Anticommuting sets for a compass model on an infinite diamond chain

Each site has a spin ½ with Pauli matrices X, Y, Z, and a string is a product of these. H is the sum of h over all shifts of the site numbers by multiples of 3. Enclose the ground-state energy per cell, e₀, for
  (a) h = Y₁Y₂ + X₁X₃ + 3Z₂Z₃ − 2X₂X₄ − 2Z₃Z₄
  (b) h = Z₁Z₂ + Y₁Y₃ + Z₂Z₃ + X₂X₄ + X₃X₄
  (c) h = X₁X₂ + Z₁Z₃ + Z₂Z₃ + 4Y₂Y₄ + 4X₃X₄

Bounds are rounded outwards (lower ones down, upper ones up). Percentages come from the rounded numbers as printed.

(a) Giving each term its own lowest eigenvalue, e₀ ≥ −9. After averaging the state over shifts, a string and its shifts have the same mean. These terms anticommute:
  Y₁Y₂ with X₁X₃, Z₂Z₃, X₂X₄
  X₁X₃ with Z₂Z₃, Z₃Z₄
  Z₂Z₃ with X₂X₄
  X₂X₄ with Z₃Z₄, Y₄Y₅
  Z₃Z₄ with Y₄Y₅, X₄X₆
A sum Σ aP of mutually anticommuting strings squares to Σ a², so it is at least −√(Σ a²). Splitting the terms into such groups,
  Y₁Y₂ + 3Z₂Z₃ − 2X₂X₄ ≥ −√(1 + 9 + 4) = −√14
  X₁X₃ − 2Z₃Z₄ ≥ −√(1 + 4) = −√5
and e₀ ≥ −√5 − √14 ≥ −5.9778.

Putting a = ⟨P⟩ gives Σ⟨P⟩² ≤ 1 on any such set. These inequalities can be added with weights, even where the sets overlap. The weighted sets
  5 × {Y₁Y₂, X₁X₃, Z₂Z₃}
  4 × {Y₁Y₂, Z₂Z₃, X₂X₄}
  6 × {X₂X₄, Z₃Z₄, Y₄Y₅}
add up to 15⟨Y₁Y₂⟩² + 5⟨X₁X₃⟩² + 9⟨Z₂Z₃⟩² + 10⟨X₂X₄⟩² + 6⟨Z₃Z₄⟩² ≤ 15. By Cauchy–Schwarz, with each squared coupling divided by its coefficient in that sum,
  ⟨h⟩² ≤ 15·(1/15 + 1/5 + 9/9 + 4/10 + 4/6) = 35,
so e₀ ≥ −√35 ≥ −5.9161.

For an upper bound, start from the uniform mixture with Z₂Z₃ = −1, Z₃Z₄ = 1, repeated every three sites. With c = cos θ and s = sin θ, U = exp(iθG/2) has U†PU = cP + i·sPG if P anticommutes with G. Apply U, with all its repeats, in turn for
  G = Y₂Z₃X₄, c₁ = 12/13, s₁ = 5/13
  G = Z₃X₄Y₅, c₂ = 40/41, s₂ = −9/41
Only products of the fixed strings have nonzero means in the starting state, so ⟨Y₁Y₂⟩ = c₁s₂ = −108/533, ⟨X₁X₃⟩ = 0, ⟨Z₂Z₃⟩ = −c₁c₂ = −480/533, ⟨X₂X₄⟩ = s₁c₂ = 200/533, ⟨Z₃Z₄⟩ = c₁c₂ = 480/533. This gives ⟨h⟩ = −108/533 + 3·(−480/533) − 2·(200/533) − 2·(480/533) = −2908/533 ≤ −5.4559.

Hence −5.9161 ≤ e₀ ≤ −5.4559, a gap of 8.4% of the trial energy's depth below the spectrum's mean (at 0). A ring of 12 sites gives −5.571 (uncertified).

(b) Term by term, e₀ ≥ −5. These terms anticommute:
  Z₁Z₂ with Y₁Y₃, X₂X₄
  Y₁Y₃ with Z₂Z₃, X₃X₄
  Z₂Z₃ with X₂X₄, X₃X₄
  X₂X₄ with Z₄Z₅, Y₄Y₆
  X₃X₄ with Z₄Z₅, Y₄Y₆
Grouping the terms,
  Z₁Z₂ + X₂X₄ ≥ −√(1 + 1) = −√2
  Z₂Z₃ + Y₁Y₃ + X₃X₄ ≥ −√(1 + 1 + 1) = −√3
and e₀ ≥ −√2 − √3 ≥ −3.1463.

The weighted sets
  1 × {Y₁Y₃, Z₂Z₃, X₃X₄}
  1 × {X₂X₄, Z₄Z₅, Y₄Y₆}
add up to ⟨Z₁Z₂⟩² + 2⟨Y₁Y₃⟩² + ⟨Z₂Z₃⟩² + ⟨X₂X₄⟩² + ⟨X₃X₄⟩² ≤ 2. By Cauchy–Schwarz,
  ⟨h⟩² ≤ 2·(1 + 1/2 + 1 + 1 + 1) = 9,
so e₀ ≥ −3.

For an upper bound, start from the uniform mixture with Z₁Z₂ = Z₂Z₃ = −1, repeated every three sites. Apply U, with all its repeats, in turn for
  G = X₃Y₄Z₅, c₁ = 15/17, s₁ = −8/17
  G = X₁Z₂Y₃, c₂ = 12/13, s₂ = 5/13
  G = Y₂Z₃X₄, c₃ = 40/41, s₃ = −9/41
Then ⟨Z₁Z₂⟩ = −c₁c₂c₃² = −288000/371501, ⟨Y₁Y₃⟩ = −c₁s₂c₃² = −120000/371501, ⟨Z₂Z₃⟩ = −c₁c₂c₃ = −7200/9061, ⟨X₂X₄⟩ = c₁c₂s₃ = −1620/9061, ⟨X₃X₄⟩ = s₁c₂c₃ = −3840/9061. This gives ⟨h⟩ = −288000/371501 − 120000/371501 − 7200/9061 − 1620/9061 − 3840/9061 ≤ −2.4954.

Hence −3 ≤ e₀ ≤ −2.4954, a gap of 20% of the trial energy's depth below the spectrum's mean (at 0). A ring of 12 sites gives −2.771.

(c) Term by term, e₀ ≥ −11. These terms anticommute:
  X₁X₂ with Z₁Z₃, Z₂Z₃, Y₂Y₄
  Z₁Z₃ with X₃X₄
  Z₂Z₃ with Y₂Y₄, X₃X₄
  Y₂Y₄ with X₃X₄, X₄X₅, Z₄Z₆
  X₃X₄ with Z₄Z₆
Grouping the terms,
  X₁X₂ + Z₁Z₃ ≥ −√(1 + 1) = −√2
  Z₂Z₃ + 4X₃X₄ + 4Y₂Y₄ ≥ −√(1 + 16 + 16) = −√33
and e₀ ≥ −√2 − √33 ≥ −7.1588.

The weighted sets
  2 × {X₁X₂, Z₂Z₃, Y₂Y₄}
  3 × {Z₂Z₃, Y₂Y₄, X₃X₄}
  5 × {Y₂Y₄, X₃X₄, Z₄Z₆}
add up to 2⟨X₁X₂⟩² + 5⟨Z₁Z₃⟩² + 5⟨Z₂Z₃⟩² + 10⟨Y₂Y₄⟩² + 8⟨X₃X₄⟩² ≤ 10. By Cauchy–Schwarz,
  ⟨h⟩² ≤ 10·(1/2 + 1/5 + 1/5 + 16/10 + 16/8) = 45,
so e₀ ≥ −3√5 ≥ −6.7083.

For an upper bound, take the state (unnormalized, with Z = 1 on ↑), repeated every three sites:
  |↑↑↑⟩ + 3|↑↑↓⟩ − 2|↑↓↑⟩ − 3|↑↓↓⟩ − 3|↓↑↑⟩ − 2|↓↑↓⟩ + 3|↓↓↑⟩ + |↓↓↓⟩ on sites 2, 3 and 4, with ⟨X₂⟩ = ⟨X₃X₄⟩ = −18/23, ⟨Z₃⟩ = ⟨Z₄⟩ = 0, ⟨X₄⟩ = 18/23, ⟨Y₂Y₄⟩ = −14/23, ⟨Z₂Z₃⟩ = −3/23
A term's mean is the product of its parts' means in the blocks. This gives ⟨h⟩ = (18/23)·(−18/23) − 3/23 + 4·(−14/23) + 4·(−18/23) = −3337/529 ≤ −6.3081.

Hence −6.7083 ≤ e₀ ≤ −6.3081, a gap of 6.3% of the trial energy's depth below the spectrum's mean (at 0). A ring of 12 sites gives −6.402.